Extending a lower bound as orbitals are added: 6 electrons in 5 orbitals of ethanethiol with its C2–S bond stretched to 2.10 Å

Ethanethiol (C₂H₆S, SMILES CCS, with its heavy atoms numbered from the left), with its C2–S bond stretched from 1.83 to 2.10 Å. Bond lengths in Å: S–H9 1.33. We keep 6 electrons in 5 localized RHF/def2-SVP orbitals, and freeze the other 28. Filled in the mean field: 1 = sp(S), 2 = σ(S–H9), 3 = σ(C2–S). Empty: 4 = σ*(C2–S), 5 = σ*(S–H9).

Let a_p and b_p remove an up and a down electron from orbital p, and E_pq = a_p†a_q + b_p†b_q. Then H = Σ h_pq E_pq + ½ Σ (pq|rs) (E_pq E_rs − δ_qr E_ps) is defined by these rounded integrals, with h_pq = h_qp and (pq|rs) = (qp|rs) = (rs|pq). Any others are set to zero. That can drop small repulsion integrals, apart from their mean field, which we add to h. With that and the rounding, this H is only a model of the active space. Energies are in millihartree.
h11 = −2639, h22 = −2702, h33 = −2408, h44 = −1843, h55 = −1941, h12 = −214, h13 = −182, h14 = 54, h15 = −84, h23 = −116, h24 = 31, h25 = −198, h34 = 296, h35 = −40, h45 = −5
(11|11) = 571, (11|22) = 363, (11|33) = 357, (11|44) = 344, (11|55) = 386, (22|22) = 638, (22|33) = 339, (22|44) = 313, (22|55) = 547, (33|33) = 517, (33|44) = 470, (33|55) = 332, (44|44) = 487, (44|55) = 308, (55|55) = 527
(12|12) = 18, (13|13) = 29, (14|14) = 39, (15|15) = 47, (23|23) = 14, (24|24) = 13, (25|25) = 130, (34|34) = 130, (35|35) = 13, (45|45) = 12
(11|13) = −4, (11|14) = 16, (11|15) = −27, (11|23) = −6, (11|24) = 12, (11|25) = 85, (11|34) = −101, (11|35) = −13, (11|45) = 23, (22|12) = 34, (22|14) = 8, (22|15) = 67, (22|23) = 15, (22|24) = −4, (22|25) = −44, (22|34) = −77, (22|35) = 22, (22|45) = −12, (33|12) = 4, (33|13) = 42, (33|14) = −48, (33|15) = −4, (33|23) = 19, (33|24) = −23, (33|25) = 54, (33|34) = 16, (33|35) = 13, (33|45) = −11, (44|12) = 7, (44|13) = 21, (44|14) = −33, (44|23) = 8, (44|24) = −17, (44|25) = 49, (44|34) = 61, (44|35) = 5, (44|45) = −5, (55|12) = 15, (55|13) = 5, (55|15) = 42, (55|23) = 8, (55|25) = −52, (55|34) = −75, (55|35) = 14, (55|45) = −5
(12|13) = −8, (12|14) = 11, (12|15) = 24, (12|25) = 16, (12|34) = −8, (13|14) = −32, (13|15) = −14, (13|23) = 5, (13|24) = −7, (13|25) = 5, (13|34) = −9, (13|45) = −4, (14|15) = 17, (14|23) = −7, (14|24) = 10, (14|25) = −3, (14|34) = −8, (14|35) = −4, (14|45) = 6, (15|23) = 3, (15|25) = −13, (15|34) = −5, (15|35) = 7, (15|45) = −5, (23|24) = −12, (23|25) = 5, (23|34) = −6, (23|35) = 11, (23|45) = −10, (24|25) = −5, (24|34) = −6, (24|35) = −10, (24|45) = 10, (25|34) = −25, (25|35) = −4, (25|45) = 6, (34|35) = −4, (34|45) = −3, (35|45) = −12

We have numbered the empty orbitals roughly in order of falling occupation, from a preliminary diagonalization of the whole active space. We begin with orbitals 1 to 4, dropping every term of H that has another, and then bring back orbital 5. H, E₀, the operators and the sums over orbitals always refer to the orbitals kept so far.

E₀ is the lowest energy of this finite-basis H for 6 electrons with total spin 0. ⟨H⟩ is linear in the moments γ_pq = ⟨E_pq⟩ and Γ(pq|rs) = ⟨E_pq E_rs⟩ − δ_qr γ_ps, the spin-free one- and two-electron reduced density matrices (RDMs). As H is real, we can take the state to be real, with γ_pq = γ_qp and Γ(pq|rs) = Γ(rs|pq) = Γ(qp|sr). Minimizing ⟨H⟩ over all values of the moments that meet a chosen set of necessary conditions is a semidefinite program, and gives a lower bound (the variational 2-RDM method, or bootstrap).

Our operators are the excitations E_pq, the triplet excitations M_pq = √6 b_p†a_q, the singlet pairs S_pq = b_q a_p + b_p a_q, the triplet pairs T_pq = √6 a_q a_p, the hole pairs S† and T†, and c_p = √2 a_p and c†. The square roots only clear fractions. Averaging a state over all directions of its spin leaves γ and Γ unchanged, so we always do so, for trial states too. Then γ and Γ determine the averages of our operators' products. Normal ordering gives
⟨E_pq†E_rs⟩ = δ_pr γ_qs + Γ(qp|rs)
⟨M_pq†M_rs⟩ = 3δ_pr γ_qs − Γ(qp|rs) − 2Γ(qs|rp)
⟨S_pq†S_rs⟩ = Γ(pr|qs) + Γ(ps|qr)

The N-representability conditions that we impose are:
- Sum rules, two for the number of electrons and one for the total spin: Σ γ_pp = 6, Σ_r Γ(pq|rr) = 5γ_pq and Σ_r Γ(pr|rq) = −γ_pq.
- Box bounds: 0 ≤ γ_pp ≤ 2, 0 ≤ Γ(pp|qq) ≤ 4, and any other γ is within ±1 and Γ within ±2.
- ⟨A†A⟩ ≥ 0 for each single operator A above.
- The square O†O has ⟨O†O⟩ ≥ 0 for every real combination O of the operators in a chosen basis, so that their moment matrix ⟨A†B⟩ is positive semidefinite. It has a block for each type of operator, and the constant 1 counts as type E. Complete blocks give the P (S, T), Q (S†, T†) and G (E, M) conditions. With only two holes, as at the start, Q alone would already be exact.

This H is small enough to diagonalize, so we do that first. To make a trial state, we take the main kets of the exact lowest state, and optimize and round their amplitudes. This trial state, which we don't normalize, gives an upper bound. In its kets, pq creates the singlet pair a_p†b_q† + a_q†b_p†, and pp creates a_p†b_p†.
ψ = 100|11 22 33⟩ − 15|11 22 44⟩ − 3|13 22 44⟩ − 3|22 33 44⟩ + |11 22 34⟩ − |11 23 44⟩ − |14 22 33⟩
Its energy is U ≈ −9678.644, and its correlation energy, counted from its first ket, is 21. The orbitals hold 2.00, 2.00, 1.95 and 0.05 electrons. By the gap we mean U minus the lower bound, and by a gain or loss a rise or fall of the lower bound. We also solve with complete blocks beforehand, and use that bound and E₀ to judge our progress and decide when to stop.

We start with the operators that act only within orbitals {1, 2} or {3, 4}:
Complete blocks: c, c†
Block E: 1, E11, E12, E21, E22, E33, E34, E43, E44
Block M: M11, M12, M21, M22, M33, M34, M43, M44
Block S: all but S13, S14, S23 and S24
Block S†: all but S13†, S14†, S23† and S24†
Block T: T12, T34
Block T†: T12†, T34†
The bound is then −11070.

At each step we look for single operators or small groups that would rule out the current minimizer, and shortlist them, mainly by cheap estimates that use ψ. We try each candidate by solving again, and keep the one that raises the bound most per operator. Those that we show or work through are picked afterwards: the winner, and a sample that favours large gains and violations. Choices are made before rounding, and ties or very near ties are broken arbitrarily. Gains, losses and computed bounds follow from the rounded gaps, so a very small gain or loss shows as zero. Moments, matrix entries, weights and other diagnostics are each rounded from unrounded values, so they can disagree in the last digits, or show as zero when small. Numbers are computed in floating point unless they are called proved. Proved bounds are rounded outwards, and the windows between them come from the printed numbers, as do percentages. By the minimizer we mean the optimal moments, taken near their analytic centre if they aren't unique.

In tables, O combines the new operators, and perhaps some already in the basis, so that its square has a negative average at the minimizer.

Steps 1 to 7, showing only what we keep:
step | gap | add | O | ⟨O†O⟩ | in ψ | gain
1 | 1391 | E14 | E14 + 0.7 E12 + 0.7 E21 | −5.6 | 0.01 | 594
2 | 797 | M31 | M31 − M33 | −12 | 0.1 | 478
3 | 319 | E24 | E24 − E34 | −3.9 | 0.05 | 248
4 | 70.7 | M23 | M23 − M33 | −12 | <0.1 | 64.2
5 | 6.47 | M13 | M13 + 0.9 M34 | −1.2 | 0.13 | 4.92
6 | 1.553 | M32 | M22 + 0.9 M34 + 0.4 M32 − 0.14 M43 | −0.016 | 0.021 | 0.575
7 | 0.978 | E41 | E34 − 0.9 E14 − 0.5 E11 + 0.5 E22 + 0.2 E43 − 0.07 E41 | −0.0084 | 0.0044 | 0.393

With 7 operators added, the gap is 0.585. We stop here, and accept this gap against the 0.215 that complete blocks would leave. We try removing each operator in turn, and drop 20 that add little. We keep these, with a gap of 0.585:
Block E: all but E13, E22, E23, E31, E32 and E42
Block M: all but M14, M22, M24, M41 and M42
Block S†: all but S13†, S14†, S23† and S24†

The sum-of-squares certificate for the conditions that we chose, rounded to rational numbers and verified in exact arithmetic, proves E₀ ≥ −9679.229.

With the trial state, we have proved −9679.229 ≤ E₀ ≤ −9678.643, a window of 0.586, or 2.8% of ψ's correlation energy. Our earlier diagonalization gave E₀ ≈ −9678.859, so the lower bound is off by 0.370 and the upper by 0.216.

Now bring back orbital 5, σ*(S–H9). That can lower E₀, so the last lower bound need not hold.

As before, we first diagonalize H, solve with complete blocks, and make a trial state:
ψ = 200|11 22 33⟩ − 29|11 22 44⟩ − 19|11 33 55⟩ − 6|22 33 55⟩ − 5|12 33 55⟩ − 5|13 22 44⟩ − 5|22 33 44⟩ + 3|11 22 34⟩ + 3|11 44 55⟩ − 3|22 33 45⟩ − 2|11 23 44⟩ − 2|11 23 45⟩ − 2|14 22 33⟩ − |11 22 55⟩ − |11 23 55⟩ + |11 25 34⟩ − |11 33 44⟩ + |12 33 44⟩ + |12 44 55⟩ − |13 22 45⟩ + |15 22 33⟩ + |22 44 55⟩
Its energy is U ≈ −9694.999, and its correlation energy, counted from its first ket, is 37. The orbitals hold 1.99, 1.98, 1.96, 0.05 and 0.02 electrons.

With the basis that we have, the bound is −13772.

The dual solution is a certificate: it writes ⟨H⟩ as the bound plus nonnegative terms, such as weighted squares. A term's slack is its value in ψ, so the slacks add up to the gap and show where the bound, or ψ, falls short. In a tight certificate, an operator's square can therefore have a large weight only if the operator nearly annihilates ψ. A certificate's split into squares isn't unique, so squares that we quote in different places can come from different splits.

No operator in the basis acts on the new orbital yet. So for as long as box bounds account for over 30% of the gap, we try whole classes of operators that do, and keep the class that gains most per operator if it closes at least a fifth of the gap. The gap is 4077.
Slack in each block or other part of the certificate, leaving out any that rounds to zero: box bounds 4059, single operators 8, E 2, M 3, S† 5.
Terms with most slack, taking at most one from each block: 207(2 − Γ(25|55)) has 414; 191(2 − Γ(22|25)) has 382.
The off-diagonal moments that lower the minimizer's energy most, relative to ψ, are Γ(11|25) = −2 (0.00 in ψ; coefficient 170 in ⟨H⟩, counting every term with this moment), Γ(22|34) = 2 (0.05 in ψ; coefficient −154 in ⟨H⟩) and Γ(15|22) = −2 (0.02 in ψ; coefficient 134 in ⟨H⟩).
add | gain
E15, E25, E35, E45 | 2875
E15, E25, E35, E45, E51, E52, E53, E54, E55 | 3673
E51, E52, E53, E54 | 2509
M15, M25, M35, M45 | 2842
M15, M25, M35, M45, M51, M52, M53, M54, M55 | 3674
M51, M52, M53, M54 | 2403
S15, S25, S35, S45, S55 | 634
S15†, S25†, S35†, S45†, S55† | 2424
T15, T25, T35, T45 | 49
T15†, T25†, T35†, T45† | 36
We keep E15, E25, E35 and E45.

The gap is 1202.
Slack by part: box bounds 1171, single operators 3, E 22, M 3, S† 3.
Terms with most slack: 130(2 + Γ(25|25)) has 236; 50(2 − Γ(15|55)) has 100.
Off the diagonal, the energy is lowered most by Γ(22|34) = 2 (0.05 in ψ; coefficient −154 in ⟨H⟩), Γ(15|22) = −2.00 (0.02 in ψ; coefficient 134 in ⟨H⟩) and Γ(25|25) = −2 (−0.19 in ψ; coefficient 130 in ⟨H⟩).
add | gain
E51, E52, E53, E54 | 625
E51, E52, E53, E54, E55 | 798
M15, M25, M35, M45 | 562
M15, M25, M35, M45, M51, M52, M53, M54, M55 | 1156
M51, M52, M53, M54 | 509
S15, S25, S35, S45, S55 | 176
S15†, S25†, S35†, S45†, S55† | 855
T15, T25, T35, T45 | 40
T15†, T25†, T35†, T45† | 28
We keep S15†, S25†, S35†, S45† and S55†.

The gap is 347.
Terms with most slack: 20(2 − Γ(24|35)) has 40; 20(2 − Γ(23|45)) has 40.
Off the diagonal, the energy is lowered most by Γ(13|51) = 2 (0.00 in ψ; coefficient −28 in ⟨H⟩), Γ(22|34) = 0.35 (0.05 in ψ; coefficient −154 in ⟨H⟩) and Γ(23|35) = −2 (0.00 in ψ; coefficient 22 in ⟨H⟩).
add | gain
E51, E52, E53, E54 | 157
E51, E52, E53, E54, E55 | 162
M15, M25, M35, M45 | 221
M15, M25, M35, M45, M51, M52, M53, M54, M55 | 334
M51, M52, M53, M54 | 200
S15, S25, S35, S45, S55 | 5
T15, T25, T35, T45 | 0
T15†, T25†, T35†, T45† | 0
We keep M15, M25, M35 and M45.

The gap is 125.7.
Terms with most slack: 14(2 + Γ(15|35)) has 28; 12(2 + Γ(25|45)) has 24.
Off the diagonal, the energy is lowered most by Γ(15|35) = −2 (0.00 in ψ; coefficient 14 in ⟨H⟩), Γ(25|45) = −2 (0.00 in ψ; coefficient 12 in ⟨H⟩) and Γ(45|45) = −1.83 (0.00 in ψ; coefficient 12 in ⟨H⟩).
add | gain
E51, E52, E53, E54 | 112.5
E51, E52, E53, E54, E55 | 113.5
M51, M52, M53, M54 | 109.8
M51, M52, M53, M54, M55 | 112.6
S15, S25, S35, S45, S55 | 1.3
T15, T25, T35, T45 | 0.3
T15†, T25†, T35†, T45† | 0.5
We keep E51, E52, E53 and E54.

If a square averages to −v at the minimizer, forcing it up to zero should raise the bound by about kv²/2, where k is its stiffness. A new operator often gains more than that, since it allows other squares too. One extra solve gives the stiffness of every square: 1/k = gᵀ(∇²Φ)⁻¹g, where g is the gradient of that average with respect to the independent moments, and Φ = −μ Σ log det is the interior-point solver's barrier, summed over the blocks and scalar inequalities, at the central path's point with μ = gap/200.

Step 1. The gap is 13.18. We try 27 candidates, and show 7.
Terms with most slack: the square of E24 + 0.62 E11 − 0.58 E15 − 1.9 + … with weight 57 has 3.1; the square of M33 − 0.86 M25 + 0.63 M44 + 0.6 M11 + … with weight 21 has 1.3; the square of S22† + 0.78 S11† + 0.61 S33† + 0.32 S12† + … with weight 69 has 1.3.
Off the diagonal, the energy is lowered most by Γ(25|25) = −0.24 (−0.19 in ψ; coefficient 130 in ⟨H⟩), Γ(24|35) = 0.22 (0.01 in ψ; coefficient −20 in ⟨H⟩) and Γ(24|33) = 0.08 (0.00 in ψ; coefficient −46 in ⟨H⟩).
add | lowest eigenvector of the enlarged matrix | eigenvalue −v | eigenvector's square in ψ | k | kv²/2 | gain
E23 | 0.8 E23 − 0.5 E54 − 0.2 E44 + 0.2 E35 + … | −0.060 | 0.022 | 460 | 0.83 | 2.89
E31 | 0.5 E21 + 0.4 E14 + 0.3 E11 + 0.3 E31 + … | −0.0063 | 0.0082 | 36 | <0.01 | 0.47
E32 | 0.7 E32 − 0.6 E45 + 0.4 E12 − 0.2 E44 + … | −0.061 | 0.020 | 190 | 0.35 | 3.54
E55 | 0.6 E55 + 0.4 E45 + 0.3 E54 − 0.3 E44 + … | −0.022 | 0.024 | 1500 | 0.36 | 0.95
M52 | 0.8 M25 − 0.6 M34 + 0.2 M43 − 0.1 M52 + … | −0.11 | 0.053 | 360 | 2.2 | 3.38
S13† | 0.7 S13† + 0.5 S22† + 0.3 S33† + 0.2 S11† + … | −0.054 | 0.022 | 580 | 0.85 | 1.34
S23† | 0.9 S23† − 0.3 S11† + 0.2 S12† − 0.2 S45† + … | −0.082 | 0.044 | 730 | 2.5 | 4.37
We keep S23†, which puts a singlet pair into σ(S–H9) and σ(C2–S). Since S23† puts an electron into the nearly full σ(S–H9), it nearly annihilates ψ, and its square averages to only 0.0022 there. The new certificate has S23† in the square of S23† + 0.23 S12† − 0.15 S11† − 0.08 S45† + …, with weight 111, and its cross terms with S23† supply −18 of the coefficient −20 of Γ(24|35) in ⟨H⟩.

Step 2. The gap is 8.81. We try 26 candidates, and show 12.
Slack by part: single operators 1.3, E 3.3, M 2.1, S† 2.1.
Terms with most slack: the square of E11 − 0.98 E15 + 0.74 E44 − 3.38 + … with weight 50 has 1.2; the square of S24† with weight 60 has 1.1.
(a) The minimizer has Γ(22|23) = 0.010 (0.003 in ψ; coefficient 30 in ⟨H⟩). For A = M22 and B = M32,
⟨A†A⟩ = 3γ22 − 3Γ(22|22) = 0
⟨A†B⟩ = −3Γ(22|23) = −0.030, ⟨B†B⟩ = 3γ22 − 2Γ(22|33) − Γ(23|32) = 0.12
So O = A + 0.2B has ⟨O†O⟩ = −0.0072, against 0.0081 in ψ.
Adding M22 would give the enlarged matrix the lowest eigenvalue −0.036, whose eigenvector's square has stiffness 640, which suggests a gain of 0.41. It gains 1.59.
(b) The minimizer has Γ(44|55) = 0.05 (0.00 in ψ) and Γ(45|45) = −0.024 (0.003 in ψ; coefficient 12 in ⟨H⟩). For A = M45, B = M54 and C = M35,
⟨A†A⟩ = 3γ55 − 2Γ(44|55) − Γ(45|54) = 0.01
⟨A†B⟩ = −3Γ(45|45) = 0.071, ⟨B†B⟩ = 3γ44 − 2Γ(44|55) − Γ(45|54) = 0.11
⟨A†C⟩ = −2Γ(34|55) − Γ(35|54) = 0.009, ⟨B†C⟩ = −3Γ(35|45) = −0.06, ⟨C†C⟩ = 3γ55 − 2Γ(33|55) − Γ(35|53) = 0.04
So O = A − 0.7B − 0.6C has ⟨O†O⟩ = −0.082, against 0.15 in ψ.
Adding M54 would give eigenvalue −0.048 and stiffness 35, so we expect 0.04. It gains 0.09. The new minimizer satisfies this square mainly by moving Γ(45|45) from −0.024 to −0.004.
(c) The minimizer has Γ(15|35) = −0.10 (0.00 in ψ; coefficient 14 in ⟨H⟩), Γ(25|25) = −0.23 (−0.19 in ψ; coefficient 130 in ⟨H⟩), Γ(55|55) = 0.015 (0.022 in ψ), Γ(11|33) = 3.87, Γ(12|32) = 0.00, Γ(13|31) = −1.93 and Γ(22|22) = 1.97. For O = S55 + 0.1 S13 + 0.1 S22,
⟨O†O⟩ = 2Γ(55|55) + 0.01[Γ(11|33) + Γ(13|31)] + 0.02Γ(22|22) + 0.4Γ(15|35) + 0.4Γ(25|25) + 0.04Γ(12|32) = 0.030 + 0.019 + 0.039 − 0.040 − 0.092 + 0.000 = −0.044, against 0.029 in ψ.
Adding S13, S22 and S55 would give eigenvalue −0.044 and stiffness 560, so we expect 0.54. They gain 0.83.
Gains from other candidates: E13 → 0.29; E23 → 0.61; M14 → 0.41; M24 → 0.18; M52 → 1.32; M53 → 0.26; M55 → 1.59; S22 and S55 → 0.38; S13† → 1.65.
We keep S13†, which puts a singlet pair into sp(S) and σ(C2–S). Since S13† puts an electron into the nearly full sp(S), it nearly annihilates ψ, and its square averages to only 0.0027 there. The new certificate has S13† in the square of S13† + 0.46 S33† + 0.42 S23† + 0.03 S55† + …, with weight 87, and its cross terms with S13† supply 11 of the coefficient 14 of Γ(15|35) in ⟨H⟩.

Step 3. The gap is 7.16. We try 25 candidates, and show 13.
(a) The minimizer has Γ(23|42) = −0.005 (−0.024 in ψ; coefficient −24 in ⟨H⟩), Γ(33|44) = 0.021 (0.008 in ψ), γ22 = 1.972, γ33 = 1.95, γ44 = 0.061, Γ(22|22) = 1.972, Γ(22|34) = 0.042, Γ(34|34) = −0.302 and Γ(34|43) = −0.008. For O = M22 + 0.8 M34 − 0.1 M43,
⟨O†O⟩ = [3γ22 − 3Γ(22|22)] + 0.64[3γ44 − 2Γ(33|44) − Γ(34|43)] + 0.01[3γ33 − 2Γ(33|44) − Γ(34|43)] − 1.4[Γ(22|34) + 2Γ(23|42)] + 0.48Γ(34|34) = 0.000 + 0.095 + 0.058 − 0.045 − 0.145 = −0.037, against 0.011 in ψ.
Adding M22 would give eigenvalue −0.035 and stiffness 580, so we expect 0.36. It gains 1.33.
(b) The minimizer has Γ(23|45) = 0.030 (0.011 in ψ; coefficient −20 in ⟨H⟩) and Γ(45|45) = −0.021 (0.003 in ψ; coefficient 12 in ⟨H⟩). For A = E45, B = E12, C = E32 and D = E54,
⟨A†A⟩ = γ55 + Γ(45|54) = 0.025
⟨A†B⟩ = Γ(12|54) = 0.002, ⟨B†B⟩ = γ22 + Γ(12|21) = 0.009
⟨A†C⟩ = Γ(23|45) = 0.030, ⟨B†C⟩ = Γ(12|23) = −0.013, ⟨C†C⟩ = γ22 + Γ(23|32) = 0.041
⟨A†D⟩ = Γ(45|45) = −0.021, ⟨B†D⟩ = Γ(12|45) = 0.005, ⟨C†D⟩ = Γ(23|54) = 0.000, ⟨D†D⟩ = γ44 + Γ(45|54) = 0.06
So O = A − 0.8B − 0.8C + 0.4D has ⟨O†O⟩ = −0.021, against 0.039 in ψ.
Adding E32 would give eigenvalue −0.012 and stiffness 1.5, so we expect less than 0.01. It gains 0.71.
Gains from other candidates: E22 → 0.34; E23 → 0.42; E31 → 0.15; E55 → 0.34; M24 → 0.19; M42 → 0.31; M52 → 1.30; M54 → 0.13; M55 → 1.33; S22, S34 and S55 → 0.69; S24† → 0.67.
We keep M22, which flips the spin in σ(S–H9). The new certificate has M22 in the square of M22 − 0.45 M11 + 0.4 M12 + 0.28 M32 + …, with weight 68.

Step 4. The gap is 5.83. We try 23 candidates.
Terms with most slack: the square of M22 − 0.92 M13 − 0.71 M11 + 0.71 M45 + … with weight 20 has 1.3; the square of S23† + 0.73 S22† + 0.51 S13† − 0.35 S11† + … with weight 89 has 0.8.
Off the diagonal, the energy is lowered most by Γ(24|33) = 0.10 (0.00 in ψ; coefficient −46 in ⟨H⟩), Γ(25|25) = −0.214 (−0.187 in ψ; coefficient 130 in ⟨H⟩), Γ(11|25) = −0.017 (0.001 in ψ; coefficient 170 in ⟨H⟩) and γ15 = 0.023 (0.010 in ψ; coefficient −168 in ⟨H⟩).
As a check, we then solve for each operator not yet in block E, with these gains: E13 → 0.12; E22 → 0.16; E23 → 0.37; E31 → 0.09; E32 → 0.43; E42 → 0.44; E55 → 0.16.
And for each not yet in block M: M14 → 0.42; M24 → 0.06; M41 → 0.07; M42 → 0.21; M51 → 0.07; M52 → 0.67; M53 → 0.02; M54 → 0.03; M55 → 0.00.
And for each not yet in block S†: S14† → 0.32; S24† → 0.36.
The best of these is also the best of our candidates. We keep M52, which moves an electron from σ(S–H9) to σ*(S–H9) and flips its spin. To see why M25 and M52 go together, note that M25|11 33 55⟩ = −M52|11 22 33⟩. These kets have amplitudes −19 and 200 in ψ, so they cancel in M25 − 0.095 M52. Its square averages to 0.0047 in ψ, against 0.058 for M25 alone.

Step 5. The gap is 5.16. We try 22 candidates, and show 11.
Slack by part: single operators 0.1, E 1.8, M 2.1, S† 1.2.
(a) The minimizer has Γ(23|45) = 0.031 (0.011 in ψ; coefficient −20 in ⟨H⟩) and Γ(45|54) = −0.010 (0.000 in ψ; coefficient 12 in ⟨H⟩). For A = E45, B = E32 and C = E12,
⟨A†A⟩ = γ55 + Γ(45|54) = 0.018
⟨A†B⟩ = Γ(23|45) = 0.031, ⟨B†B⟩ = γ22 + Γ(23|32) = 0.041
⟨A†C⟩ = Γ(12|54) = 0.001, ⟨B†C⟩ = Γ(12|23) = −0.011, ⟨C†C⟩ = γ22 + Γ(12|21) = 0.009
So O = A − 0.8B − 0.6C has ⟨O†O⟩ = −0.014, against 0.029 in ψ.
Adding E32 would give eigenvalue −0.011 and stiffness 1.5, so we expect less than 0.01. It gains 0.51.
(b) The minimizer has γ24 = 0.028 (0.000 in ψ; coefficient 62 in ⟨H⟩) and Γ(12|41) = −0.033 (0.000 in ψ; coefficient 22 in ⟨H⟩). For A = M12, B = M14, C = M21 and D = M33,
⟨A†A⟩ = 3γ22 − 2Γ(11|22) − Γ(12|21) = 0.022
⟨A†B⟩ = 3γ24 − 2Γ(11|24) − Γ(12|41) = 0.015, ⟨B†B⟩ = 3γ44 − 2Γ(11|44) − Γ(14|41) = 0.020
⟨A†C⟩ = −3Γ(12|12) = −0.026, ⟨B†C⟩ = −3Γ(12|14) = 0.019, ⟨C†C⟩ = 3γ11 − 2Γ(11|22) − Γ(12|21) = 0.066
⟨A†D⟩ = −Γ(12|33) − 2Γ(13|32) = −0.004, ⟨B†D⟩ = −2Γ(13|34) − Γ(14|33) = 0.006, ⟨C†D⟩ = −Γ(12|33) − 2Γ(13|32) = −0.004, ⟨D†D⟩ = 3γ33 − 3Γ(33|33) = 0.010
So O = A − B + 0.6C + 0.6D has ⟨O†O⟩ = −0.030, against 0.020 in ψ.
Adding M14 would give eigenvalue −0.021 and stiffness 440, so we expect 0.10. It gains 0.49.
Gains from other candidates: E23 → 0.27; E31 → 0.07; E42 → 0.46; M41 → 0.08; M51 → 0.20; S22, S34 and S55 → 0.12; S34 and S55 → 0.04; S24† → 0.36; T24†, T25† and T35† → 0.18.
We keep E32, which moves an electron from σ(S–H9) to σ(C2–S).

Step 6. The gap is 4.65. We try 23 candidates, and show 10.
add | eigenvector | −v | in ψ | k | kv²/2 | gain
E22 | 0.5 E14 + 0.4 E34 + 0.4 E12 + 0.4 E22 + … | −0.0084 | 0.0062 | 5900 | 0.21 | 0.32
E55 | 0.5 E14 + 0.4 E12 + 0.4 E34 − 0.4 E55 + … | −0.0085 | 0.0060 | 6300 | 0.23 | 0.32
M14 | 0.6 M14 − 0.4 M12 − 0.3 M21 − 0.3 M11 + … | −0.018 | 0.0024 | 1200 | 0.19 | 0.50
M24 | 0.6 M24 + 0.5 M22 − 0.4 M11 − 0.3 M21 + … | −0.018 | 0.0051 | 600 | 0.10 | 0.24
M54 | 0.6 M35 + 0.4 M45 + 0.4 M25 + 0.3 M54 + … | −0.0076 | 0.022 | 600 | 0.02 | 0.08
S22, S34, S55 | 0.7 S55 − 0.7 S34 + 0.07 S22 | −0.022 | 0.0074 | 490 | 0.12 | 0.11
S33, S34, S55 | 0.9 S34 − 0.5 S55 − 0.022 S33 | −0.010 | 0.014 | 680 | 0.03 | 0.05
S34, S55 | 0.9 S34 − 0.5 S55 | −0.0081 | 0.014 | 680 | 0.02 | 0.04
S14† | 0.6 S14† + 0.4 S12† + 0.4 S11† + 0.3 S15† + … | −0.0093 | 0.0014 | 4500 | 0.19 | 0.27
T13†, T34† | 0.8 T34† + 0.6 T13† | −0.0054 | 0.00075 | 1800 | 0.03 | 0.03
We keep M14, which moves an electron from σ*(C2–S) to sp(S) and flips its spin.

Step 7. The gap is 4.15. We try 22 candidates, and show 9.
Terms with most slack: the square of E11 + 0.82 E44 + 0.77 E33 − 3.52 + … with weight 45 has 0.6; the square of M22 − 0.82 M25 + 0.76 M12 − 0.71 M13 + … with weight 34 has 0.5.
Off the diagonal, the energy is lowered most by Γ(24|33) = 0.06 (0.00 in ψ; coefficient −46 in ⟨H⟩), γ15 = 0.020 (0.010 in ψ; coefficient −168 in ⟨H⟩), Γ(34|34) = −0.295 (−0.283 in ψ; coefficient 130 in ⟨H⟩) and γ34 = 0.0217 (0.0243 in ψ; coefficient 592 in ⟨H⟩).
add | eigenvector | −v | in ψ | k | kv²/2 | gain
E23 | 0.6 E23 + 0.4 E35 − 0.4 E54 − 0.3 E24 + … | −0.0091 | 0.012 | 2500 | 0.10 | 0.51
E42 | 0.6 E34 + 0.5 E35 + 0.4 E25 − 0.04 E42 + … | −0.0030 | 0.0046 | 35000 | 0.16 | 0.39
E55 | 0.4 E14 + 0.4 E34 − 0.4 E45 − 0.4 E55 + … | −0.0074 | 0.0065 | 5300 | 0.15 | 0.32
M24 | 0.5 M24 + 0.4 M22 − 0.4 M12 − 0.3 M21 + … | −0.012 | 0.0074 | 590 | 0.04 | 0.15
M42 | 0.4 M25 − 0.4 M44 + 0.4 M34 + 0.05 M42 + … | −0.011 | 0.0088 | 2800 | 0.17 | 0.39
S22, S34, S55 | 0.7 S55 − 0.7 S34 + 0.07 S22 | −0.027 | 0.0073 | 680 | 0.25 | 0.14
S34, S55 | 0.9 S34 − 0.5 S55 | −0.012 | 0.015 | 890 | 0.06 | 0.07
S24† | 0.5 S24† + 0.4 S12† + 0.4 S34† − 0.3 S22† + … | −0.0065 | 0.0062 | 5700 | 0.12 | 0.19
T24†, T34† | T34† + 0.3 T24† | −0.0038 | 0.0037 | 8000 | 0.06 | 0.07
We keep E23, which moves an electron from σ(C2–S) to σ(S–H9).

Step 8. The gap is 3.64. We try 22 candidates, and show 8.
add | eigenvector | −v | in ψ | k | kv²/2 | gain
E13 | 0.6 E13 + 0.5 E23 − 0.3 E54 + 0.2 E35 + … | −0.0043 | 0.0043 | 16000 | 0.15 | 0.36
E42 | 0.5 E34 − 0.4 E14 + 0.4 E25 − 0.03 E42 + … | −0.0021 | 0.0028 | 87000 | 0.19 | 0.30
M24 | 0.6 M24 + 0.5 M22 + 0.4 M15 − 0.3 M21 + … | −0.014 | 0.0054 | 810 | 0.08 | 0.17
M42 | 0.4 M34 + 0.4 M22 − 0.4 M44 + 0.04 M42 + … | −0.0078 | 0.0068 | 4600 | 0.14 | 0.32
M54 | 0.5 M44 − 0.4 M34 + 0.4 M35 + 0.2 M54 + … | −0.0033 | 0.014 | 1300 | 0.01 | 0.04
S22, S34, S55 | 0.7 S55 − 0.7 S34 + 0.07 S22 | −0.010 | 0.0073 | 510 | 0.03 | 0.02
S14† | 0.7 S14† − 0.6 S25† + 0.3 S15† + 0.3 S22† + … | −0.0088 | 0.0019 | 4500 | 0.17 | 0.24
T14†, T25†, T34† | 0.7 T34† − 0.6 T25† + 0.4 T14† | −0.0062 | 0.0022 | 2500 | 0.05 | 0.08
We keep E13, which moves an electron from σ(C2–S) to sp(S).

Step 9. The gap is 3.28. We try 22 candidates, and show 10.
Slack by part: single operators 0.01, E 1.82, M 0.79, S† 0.66.
add | eigenvector | −v | in ψ | k | kv²/2 | gain
E22 | 0.5 E14 − 0.4 E45 − 0.4 E34 + 0.3 E22 + … | −0.0045 | 0.0063 | 4000 | 0.04 | 0.12
E31 | 0.6 E13 + 0.4 E23 + 0.3 E33 − 0.3 E31 + … | −0.0025 | 0.0031 | 55000 | 0.17 | 0.39
M24 | 0.6 M24 + 0.4 M22 + 0.3 M15 − 0.3 M21 + … | −0.012 | 0.0080 | 990 | 0.07 | 0.14
M42 | 0.5 M22 − 0.5 M44 + 0.4 M25 + 0.04 M42 + … | −0.0067 | 0.0075 | 3800 | 0.09 | 0.23
M53 | 0.6 M13 + 0.4 M14 + 0.3 M34 + 0.014 M53 + … | −0.00092 | 0.0034 | 42000 | 0.02 | 0.05
S22, S34, S55 | 0.7 S55 − 0.7 S34 + 0.07 S22 | −0.0047 | 0.0074 | 520 | 0.01 | 0.01
S14† | 0.7 S14† − 0.6 S25† + 0.2 S15† + 0.1 S12† + … | −0.0089 | 0.0018 | 3800 | 0.15 | 0.23
S24† | 0.6 S12† + 0.5 S24† − 0.3 S22† + 0.3 S11† + … | −0.0049 | 0.0057 | 3600 | 0.04 | 0.09
T12†, T25†, T34† | 0.7 T34† − 0.5 T25† + 0.4 T12† | −0.011 | 0.0004 | 1100 | 0.07 | 0.06
T12†, T34† | 0.8 T34† + 0.6 T12† | −0.0062 | 0.00067 | 870 | 0.02 | 0.02
We keep E31, which moves an electron from sp(S) to σ(C2–S).

Step 10. The gap is 2.893. We try 21 candidates, and show 6.
Terms with most slack: the square of E44 + 0.97 E33 + 0.71 E11 − 3.37 + … with weight 188 has 0.6; the square of S22† + 0.75 S11† + 0.73 S33† + 0.3 S23† + … with weight 59 has 0.28.
add | eigenvector | −v | in ψ | k | kv²/2 | gain
E42 | 0.6 E34 + 0.4 E25 − 0.3 E14 − 0.03 E42 + … | −0.0017 | 0.0022 | 100000 | 0.14 | 0.236
M24 | 0.6 M24 + 0.4 M22 + 0.4 M15 − 0.3 M21 + … | −0.014 | 0.0083 | 1000 | 0.10 | 0.140
M42 | 0.5 M44 − 0.5 M22 − 0.4 M34 − 0.04 M42 + … | −0.0072 | 0.0076 | 3400 | 0.088 | 0.229
S22, S34, S55 | 0.7 S55 − 0.7 S34 + 0.07 S22 | −0.0036 | 0.0076 | 510 | 0.003 | 0.004
S14† | 0.7 S14† − 0.7 S25† + 0.2 S15† + 0.1 S12† + … | −0.0088 | 0.0019 | 3800 | 0.15 | 0.187
T25†, T34† | 0.7 T34† − 0.7 T25† | −0.0069 | 0.00049 | 1300 | 0.031 | 0.028
We keep E42, which moves an electron from σ(S–H9) to σ*(C2–S).

With 27 operators added, the gap is 2.657. We stop here, and accept this gap against the 1.421 that complete blocks would leave. We try removing each operator in turn, but drop none.

The sum-of-squares certificate for the conditions that we chose, rounded to rational numbers and verified in exact arithmetic, proves E₀ ≥ −9697.656. These are some of its main squares:
weight | operator | slack
301 | E33 + 0.98 E44 + 0.52 E11 − 3.04 + … | 0.50
279 | E25 − 0.16 E15 − 0.15 E34 − 0.23 + … | 0.17
144 | E34 − 0.23 E11 + 0.15 E43 + 0.44 + … | 0.13
66 | S33† + 0.29 S12† + 0.23 S34† + 0.22 S23† + … | 0.09
35 | M34 − 0.64 M44 + 0.3 M14 + 0.23 M13 + … | 0.20
The sum E33 + E44 counts the electrons in σ(C2–S) and σ*(C2–S) together, and that number fluctuates much less than its parts: its variance is 0.0049 in ψ, against 0.083 for E33 alone.

With the trial state, we have proved −9697.656 ≤ E₀ ≤ −9694.999, a window of 2.657, or 7.2% of ψ's correlation energy. Our earlier diagonalization gave E₀ ≈ −9695.255, so the lower bound is off by 2.401 and the upper by 0.256.

Here is a summary, with the gaps that complete blocks would leave, alone and with the T1 and T2 conditions (⟨O†O + OO†⟩ ≥ 0 for every cubic O):
orbitals | operators kept | gap | with P, Q and G | with T1 and T2 too
4 | 28 | 0.585 | 0.215 | 0.215
5 | 55 | 2.657 | 1.421 | 0.258